Effective mass along ∇x from the ground state's density, in a body-centred tetragonal lattice with space group I4₁/amd

In the infinite continuum, H = −∇² + (∇²√ρ)/√ρ has ground state √ρ, where

ρ = 1 − 0.4 C₁
C₁ = cos x cos z − sin y sin z

The coordinates are the phases of the reciprocal basis vectors, in which ∇² = ∂x² + ∂y² + 0.75∂z². For small k along ∇x the lowest band is φ|k|². Bound φ = m/m*, which is also a mean-field condensate's superfluid fraction at this density.

Bounds are rounded outwards (lower ones down, upper ones up). Percentages come from the printed numbers.

For periodic u, the state √ρ exp(iκ(x + u)) has energy κ²J, where J = ⟨ρ|∇(x + u)|²⟩ is a mean over the cell. The best u is exact to order κ², so φ = min J. Subdividing the cell proves 0.43 ≤ ρ ≤ 1.57, so φ ≥ 0.43. By Cauchy–Schwarz, any conserved current also gives a lower bound. A uniform one gives φ ≥ 1/⟨1/ρ⟩ ≥ 0.91, and straight streamlines (Leggett) the mean of each line's harmonic mean, φ ≥ 0.95. At fixed x, ρ averages to 1, so no u(x) improves on φ ≤ 1.

Any u has a residual r = ∇·ρ∇(x + u), and correcting it would lower J by exactly ⟨r (−∇·ρ∇)⁻¹ r⟩. Replacing ρ there by its extremes puts the minimum between J − R/0.43 and J − R/1.57, where R = ⟨r (−∇²)⁻¹ r⟩. These four waves are needed, with −∇²f = tf:

wave | t | mean square
f₁ = sin x cos z | 1.75 | 1/4
f₂ = sin 2x | 4 | 1/2
f₃ = sin x sin y sin 2z | 5 | 1/8
f₄ = sin 2x cos 2z | 7 | 1/4

∇x·∇C₁ = −f₁. So u = 0 has r = 0.4 f₁ and R = 0.4²×(1/4)/1.75 ≈ 0.02286, giving 0.946 ≤ φ ≤ 0.986, which gains nothing from below. Next vary u in f₁.

−∇·(C₁∇f₁) = (1/2) f₂ − (5/4) f₃ + (7/8) f₄

With coefficient c₁, J = 1 − 0.2 c₁ + 0.4375 c₁². Near its minimum, u = 0.23 f₁ has J ≈ 0.97714 and
r = −0.0025 f₁ + 0.046 f₂ − 0.115 f₃ + 0.0805 f₄.
Then R ≈ 0.00082746 (39.96% from f₃, 31.97% from f₂, 27.97% from f₄ and the rest from f₁), so 0.9752 ≤ φ ≤ 0.9767. The best u has the symmetry of ∇x·∇ρ, and all such waves up to a cutoff give:

symmetrized waves in u | J ≤ | φ ≥ | φ ≤ | width/(1 − φ) | time
1 with t ≤ 1.75 | 0.9772 | 0.9752 | 0.9767 | 6.3% | 1 ms
3 with t ≤ 5 | 0.97654 | 0.97589 | 0.97637 | 2.0% | 19 ms
7 with t ≤ 7.75 | 0.976287 | 0.976204 | 0.976264 | 0.25% | 0.9 ms
16 with t ≤ 13.75 | 0.9762504 | 0.9762418 | 0.9762481 | 0.027% | 1 ms
38 with t ≤ 23.75 | 0.97624633 | 0.97624610 | 0.97624627 | 0.00072% | 6 ms

So 1.02433169 ≤ m*/m ≤ 1.02433188. Second order in ρ − 1 gives 1 − 0.02286, which is provably too high, by about 3.8% of 1 − φ. Along ∇z, φ lies in [0.9642, 0.9643], so that direction is heavier.

Changing the modulation gives:

ρ | second order | certified φ
1 − 0.2 C₁ | 0.9943 | [0.9942, 0.9943]